Bound states of a waveguide junction with three leads

← A · · · ↑
· B C D E F
· G H · · ↓

The lettered columns are 4, 4, 3, 3 and 5 wide, and the rows, from the top, 4, 5 and 5 high. Each arrow continues its row or column to infinity. With hard walls, bound the eigenvalues λₙ of −∇² below the continuum.

Bounds are rounded outwards (lower ones down, upper ones up). Gaps and binding energies come from the printed numbers.

The leads are 4 and 5 wide, so the continuum's edge is π²/25 = 0.3947842. Hersch's method gives each shared border its own number p, and adds p∫ψ² over that border to the energy on one side and −p∫ψ² on the other, which changes nothing in total. Each piece then separates into intervals with these Robin coefficients at their ends (∞ at walls), and λ₁ is at least the lowest piece's level. The table gives each interval's two coefficients and its ground state, with rounded constants and coordinates measured within the piece, and adds up the exact levels, each rounded down.

piece | x ends: ground state | y ends: ground state | level ≥
A | (0.64, ∞): sin(0.598(4−x)) | (−0.41, ∞): sinh(0.369(4−y)) | 0.357 − 0.137 = 0.220
B | (∞, 0.01): sin(0.399x) | (0.02, 0.41): sin(0.229(5−y) + 0.51) | 0.159 + 0.052 = 0.211
C | (−0.01, 0.42): sin(0.249(4−x) + 0.53) | (0.15, ∞): sin(0.388(5−y)) | 0.061 + 0.150 = 0.211
D | (−0.42, 0.37): cosh(0.425(3−x) + 1.3) | (∞, ∞): sin(πy/5) | −0.181 + 0.394 = 0.213
E | (−0.37, 0.02): cosh(0.426(3−x) + 0.047) | (∞, ∞): sin(πy/5) | −0.182 + 0.394 = 0.212
F | (−0.02, ∞): sin(0.301(5−x)) | (0.43, 0.43): cos(0.353y − 0.88) | 0.090 + 0.124 = 0.214
G | (∞, −0.06): sin(0.350x) | (∞, −0.02): sin(0.301y) | 0.122 + 0.090 = 0.212
H | (0.06, ∞): sin(0.428(4−x)) | (∞, −0.15): sin(0.169y) | 0.182 + 0.028 = 0.210

The lead at A, with p = −0.64, has π²/16 − 0.64² ≥ 0.207 and the leads at F, with p = −0.43, have π²/25 − 0.43² ≥ 0.209. So λ₁ ≥ 0.207.

Cutting off a lead 1.5 widths down with a Robin wall of coefficient κ leaves a tail that costs at least its threshold minus κ². So λₙ is at least the smaller of that and the cut region's n-th level, which finite elements bound by Lehmann–Goerisch. The same functions, with tails that decay at the rate κ, give upper bounds. Binding is the edge minus the upper bound.

n | widest lead's κ | lower | upper | binding/edge | gap/binding
1 | 0.4104 | 0.226259 | 0.226262 | 42.7% | 0.0018%
2 | 0.2769 | 0.318079 | 0.318085 | 19.4% | 0.0078%

Neumann cuts at the arrows' tails (Robin ones in narrower leads) leave level 3 at or above 0.4569, so exactly two levels lie below the edge. The maps give the trial probabilities in percent (uncertified), with the sign of ψ, or ± where both signs matter.

n = 1, with under 1% in the leads:
 1  ·  ·  ·  ·
25 33  2 <1 <1
18 21  ·  ·  ·

n = 2, with 23% in the leads:
 <1   ·   ·   ·   ·
 <1  <1  +3 +14 +60
 <1  <1   ·   ·   ·